Quantum Max Cut on a 4-regular graph with 12 vertices and 24 edges, with weights

On 12 qubits, hᵢⱼ = (1 − SWAPᵢⱼ)/2 projects on a singlet. Bound the top eigenvalue λ of Σ w hᵢⱼ over the 24 edges:
w = 3 on 1–6, 2–4, 4–8, 5–12, 6–7, 8–9, 10–11, 10–12
w = 2 on 1–5, 2–8, 5–6, 6–9, 7–9, 11–12
w = 1 on 1–2, 1–12, 2–3, 3–4, 3–10, 3–11, 4–5, 7–8, 7–11, 9–10

Bounds are rounded outwards (lower ones down, upper ones up). Percentages come from the printed bounds, and the share of λ that the matching achieves is rounded down.

Any state's score bounds λ from below. A maximum cut, {1,3,4,7,9,12} | {2,5,6,8,10,11}, misses 1–12, 2–8, 3–4, 5–6, 7–9, 10–11, and scores 35/2 as a product state. Singlets on the matching 2–4, 5–12, 6–7, 8–9, 10–11 leave 1/4 on the other edges, and score 15 + 31/4 = 22.75.

From above, a star of d edges has Σh ≤ (d+1)/2, so the positive parts of 2⟨h⟩ − 1 form a fractional matching. Its dual, yᵢ + yⱼ ≥ w with y = 3 on {6}, 2 on {4,5,9,10} and 1 on {2,8,11,12} (0 elsewhere), gives λ ≤ (46 + 15)/2 = 30.5.

Squares of Hermitian operators are nonnegative, and expand by h² = h and {hᵢⱼ, hᵢₖ} = (hᵢⱼ + hᵢₖ − hⱼₖ)/2. Images are under (1 7)(2 11)(4 10)(5 9)(8 12).
  (5 − 2(h₁,₂ + h₁,₅ + h₁,₆ + h₁,₁₂))² = 25 − 10(h₁,₂ + h₁,₅ + h₁,₆ + h₁,₁₂) − 2(h₂,₅ + h₂,₆ + h₂,₁₂ + h₅,₆ + h₅,₁₂ + h₆,₁₂), weight 1, 2 images
  (7 − 4h₁,₂ − 2h₁,₅ − 5h₁,₆)² = 49 − 26h₁,₂ − 15h₁,₅ − 30h₁,₆ − 4h₂,₅ − 10h₂,₆ − 5h₅,₆, weight 3, 2 images
  (3 − (h₁,₅ + h₄,₅ + h₅,₆) − 2h₅,₁₂)² = 9 − 3(h₁,₅ + h₄,₅ + h₅,₆) − 5h₅,₁₂ − 0.5(h₁,₄ + h₁,₆ + h₄,₆) − (h₁,₁₂ + h₄,₁₂ + h₆,₁₂), weight 32, 2 images
  (9 − 5(h₁,₆ + h₆,₇) − 2(h₅,₆ + h₆,₉))² = 81 − 42.5(h₁,₆ + h₆,₇) − 20(h₅,₆ + h₆,₉) − 5(h₁,₅ + h₁,₉ + h₅,₇ + h₇,₉) − 12.5h₁,₇ − 2h₅,₉, weight 4
  (4 − h₁,₁₂ − 3h₅,₁₂ − 2h₁₀,₁₂)² = 16 − 4.5h₁,₁₂ − 10.5h₅,₁₂ − 8h₁₀,₁₂ − 1.5h₁,₅ − h₁,₁₀ − 3h₅,₁₀, weight 12, 2 images
  (3 − 2(h₂,₃ + h₂,₄ + h₃,₄))² = 9 − 6(h₂,₃ + h₂,₄ + h₃,₄), weight 16, 2 images
  (3 − 2(h₂,₄ + h₂,₈ + h₄,₈))² = 9 − 6(h₂,₄ + h₂,₈ + h₄,₈), weight 32, 2 images
The weighted sum is ≥ 0, with constant 2×25 + 2×3×49 + 2×32×9 + 4×81 + 2×12×16 + 2×16×9 + 2×32×9 = 2492. Dropping non-edges, each coefficient of −h should reach 96w:
  1–2, 7–11: 10 + 3×26 = 88, short by 8 each
  1–5, 7–9: 10 + 3×15 + 32×3 + 4×5 + 12×1.5 = 189, short by 3 each
  1–6, 6–7: 10 + 3×30 + 32×0.5 + 4×42.5 = 286, short by 2 each
  1–12, 7–8: 10 + 32×1 + 12×4.5 = 96
  2–3, 3–11: 16×6 = 96
  2–4, 10–11: 16×6 + 32×6 = 288
  2–8, 11–12: 32×6 = 192
  3–4, 3–10: 16×6 = 96
  4–5, 9–10: 32×3 = 96
  4–8, 10–12: 12×8 + 32×6 = 288
  5–6, 6–9: 2 + 3×5 + 32×3 + 4×20 = 193
  5–12, 8–9: 2 + 32×5 + 12×10.5 = 288
Since h ≤ 1, λ ≤ (2492 + 26)/96 < 26.2292.

Diagonalization certifies 24.0267 ≤ λ ≤ 24.0268. Measured from the lower end, the stars are 27% off and these squares 9.2%. At level k of a hierarchy, a semidefinite program finds the best sum of squares of degree-k polynomials in Paulis or swaps:
  Pauli level 1 (36 moments): λ ≤ 30.7498, 28% off
  swap level 1 (796 moments, 0.2 s): λ ≤ 24.7809, 3.1% off
  Pauli level 2 (796 moments, 0.5 s): λ ≤ 24.3153, 1.2% off

Uncertified ⟨h⟩ at swap level 1 (in brackets, the top eigenstate), for one edge of each symmetry class: 0.64 (0.45) on 1–2, 0.40 (0.24) on 1–5, 0.69 (0.71) on 1–6, 0.25 (0.27) on 1–12, 0.47 (0.12) on 2–3, 0.68 (0.92) on 2–4, 0.22 (0.16) on 2–8, 0.33 (0.42) on 3–4, 0.51 (0.31) on 4–5, 0.59 (0.39) on 4–8, 0.34 (0.35) on 5–6, 0.81 (0.96) on 5–12. The relaxation puts 17.696 on the 55 pairs within {1,2,4…12}, where a total spin ≥ 1/2 allows (11 − 1)(11 + 3)/8 = 17.5. That constraint alone gives 24.7283, closing 7% of the gap.

Total spin 6 scores 0. For each lower total spin S, the top eigenvalue, and its bound from swap level 1 with ⟨hS²⟩ = S(S+1)⟨h⟩ imposed:
  S = 5, irrep [11,1], dimension 12 − 1 = 11: 6.937; bound 7.134
  S = 4, irrep [10,2], dimension 66 − 12 = 54: 13.123; bound 13.818
  S = 3, irrep [9,3], dimension 220 − 66 = 154: 18.794; bound 19.204
  S = 2, irrep [8,4], dimension 495 − 220 = 275: 21.633; bound 22.506
  S = 1, irrep [7,5], dimension 792 − 495 = 297: 23.984; bound 24.372
  S = 0, irrep [6,6], dimension 924 − 792 = 132: 24.027; bound 24.675
Only S = 0 and 1 have bounds reaching λ.

By the printed squares alone, the matching achieves 22.75/26.2292 ≥ 86.7% of λ.